TE gap above band 4 of a hexagonal photonic crystal of round holes, with plane group p31m

Light in the plane of an infinite crystal obeys −∇·(∇H/ε) = (2πν)² H, for the field perpendicular to the plane, where ν is 1 over the vacuum wavelength. The cell is spanned by two unit vectors 120° apart. With centres in fractional coordinates, ε = 1 in discs of radius 0.21 centred at (0, 0.45), (0.45, 0) and (0.55, 0.55); ε = 1 in a disc of radius 0.14 centred at (0, 0); and ε = 12 elsewhere. Bound max ν₄(k) and min ν₅(k) over the Brillouin zone.

Bounds, including that on |k|, are rounded outwards (lower ones down, upper ones up). So are the percentages that bound gap/midgap, which come from the printed bounds on ν.

Wave vectors are listed in the reciprocal basis, so exp(2πi G·r) is periodic for integers G = (h, j), and |G|² = (4/3)[h² + hj + j²]. The discs fill f = 3×π×0.21²/(√3/2) ≈ 0.4799 and π×0.14²/(√3/2) ≈ 0.07110 of the cell. So 1/ε has mean 0.5884 and Fourier coefficients (11/12) × Σ f F S, where F = 2J₁(x)/x at x = 2π|G| × radius, and S is the mean of exp(−2πi G·r) over the centres. These are the first few, with each entry calculated from unrounded values:

G | G² | x | F | S | coefficient
(1, 0) | 4/3 | 1.52, 1.02 | 0.737, 0.876 | −0.301, 1 | −0.0403
(1, 1) | 4 | 2.64, 1.76 | 0.348, 0.660 | −0.364 − 0.402i, 1 | −0.0128 − 0.0616i
(2, 0) | 16/3 | 3.05, 2.03 | 0.211, 0.566 | 0.873, 1 | 0.1178
(2, 1) | 28/3 | 4.03, 2.69 | −0.039, 0.332 | −0.243 + 0.363i, 1 | 0.0257 − 0.0062i
(3, 0) | 12 | 4.57, 3.05 | −0.109, 0.211 | −0.059, 1 | 0.0166
(2, 2) | 16 | 5.28, 3.52 | −0.131, 0.074 | 0.642 + 0.075i, 1 | −0.0322 − 0.0043i
(3, 1) | 52/3 | 5.49, 3.66 | −0.124, 0.038 | −0.410 − 0.690i, 1 | 0.0249 + 0.0378i

Write [g] for a function's matrix in the kept plane waves. Ritz's method, with [1/ε], gives upper bounds. By Cauchy–Schwarz, multiplication by a positive g is at least the operator that is [1/g]⁻¹ on those waves and 0 on the rest. Apply that to g = 1/ε − 1/c, with a constant c > 12. The omitted waves then decouple and see ε = c. So replacing [1/ε] by 1/c + [1/g]⁻¹ gives lower bounds, so long as each omitted wave has |k + G|² ≥ cν².

Symmetry and time reversal leave 1/12 of the zone, a triangle with corners Γ = (0, 0), M = (1/2, 0) and K = (1/3, 1/3). There |k| ≤ 0.667, so c = (least omitted |G| − 0.667)²/0.76², rounded down, serves up to ν = 0.76. The usual inverse rule, [ε]⁻¹, is the limit c → ∞, which has no such guarantee. Where a coarse search puts the edges:

waves | next G² | c | ν₄ at K | ν₅ at Γ | ν₅ by the inverse rule | time
19 | 28/3 | 9.87 | ≤ 0.870, no lower bound | ≤ 0.954, no lower bound | 0.626 | 6 ms
61 | 76/3 | 33 | [0.483, 0.706] | [0.646, 0.886] | 0.670 | 19 ms
199 | 76 | 112 | [0.496, 0.561] | [0.668, 0.756] | 0.672 | 0.2 s
595 | 676/3 | 356 | [0.498, 0.526] | [0.674, 0.722] | 0.675 | 2.5 s

With 595 waves, the symmetry points and corners have:

k | vacuum ν² | ν₄ | ν₅
Γ | 0, 4/3 (×6) | [0.445, 0.473] | [0.674, 0.722]
M | 1/3 (×2), 1 (×2), 7/3 (×4) | [0.466, 0.494] | [0.714, 0.763]
K | 4/9 (×3), 16/9 (×3) | [0.498, 0.526] | [0.719, 0.769]

The quadratic form is convex in k. So on a triangle, the top Ritz value in the centre's four lowest states is greatest at a corner, and bounds ν₄ from above. Five triangles give ν₄ ≤ 0.558:

corners | its ν there
Γ, M, (1/6, 1/6) | 0.558, 0.557, 0.514
(1/6, 1/6), (1/3, 1/12), (1/4, 1/4) | 0.508, 0.511, 0.525
(1/4, 1/4), (1/3, 1/12), K | 0.521, 0.521, 0.547
(1/3, 1/12), (5/12, 1/6), K | 0.519, 0.517, 0.549
(1/3, 1/12), M, (5/12, 1/6) | 0.507, 0.502, 0.523

For ν₅, take the lower-bound form, replace it by its tangent in k at the centre, and add a large penalty, of rank four, on its own four lowest states there. The least eigenvalue is then at most ν₅², and concave in k, so it's least at a corner. Five triangles give ν₅ ≥ 0.669:

corners | its ν there
Γ, (1/8, 0), (1/12, 1/12) | 0.669, 0.677, 0.678
(1/12, 1/12), (1/4, 0), (1/6, 1/6) | 0.677, 0.687, 0.690
(1/8, 0), (1/4, 0), (1/12, 1/12) | 0.678, 0.688, 0.677
(1/6, 1/6), M, K | 0.684, 0.702, 0.706
(1/4, 0), M, (1/6, 1/6) | 0.688, 0.707, 0.682

Now bisect the worst cell repeatedly, each half keeping its parent's bound if that is better.

triangles | max ν₄ ≤ | min ν₅ ≥ | gap/midgap ≥ | time
1 + 1 | 0.602 | 0.608 | 0.9% | 1.4 s
5 + 5 | 0.558 | 0.669 | 18.0% | 11 s
20 + 20 | 0.526 | 0.674 | 24.6% | 43 s

So 0.526 < ν < 0.674 has no TE mode. Conversely ν₄ ≥ 0.498 at K and ν₅ ≤ 0.722 at Γ, which encloses both edges and limits the ratio to 36.8%. Before rounding, the cutoff's uncertainty in those two levels makes up nearly all of the enclosures' combined width. Those two Ritz states hold 87% and 63% of their electric energy where ε = 12.

With 301 waves and other sizes:

radius | max ν₄ | min ν₅
0.195, 0.125 | [0.463, 0.491] | [0.602, 0.659]
0.205, 0.135 | [0.484, 0.518] | [0.646, 0.713]
0.215, 0.145 | [0.510, 0.564] | [0.695, 0.773]
0.225, 0.155 | [0.547, 0.646] | [0.752, 0.837]

Raising ε anywhere lowers every frequency, so 0.564 < ν < 0.646 stays free of TE modes even if each radius errs independently by up to 0.005.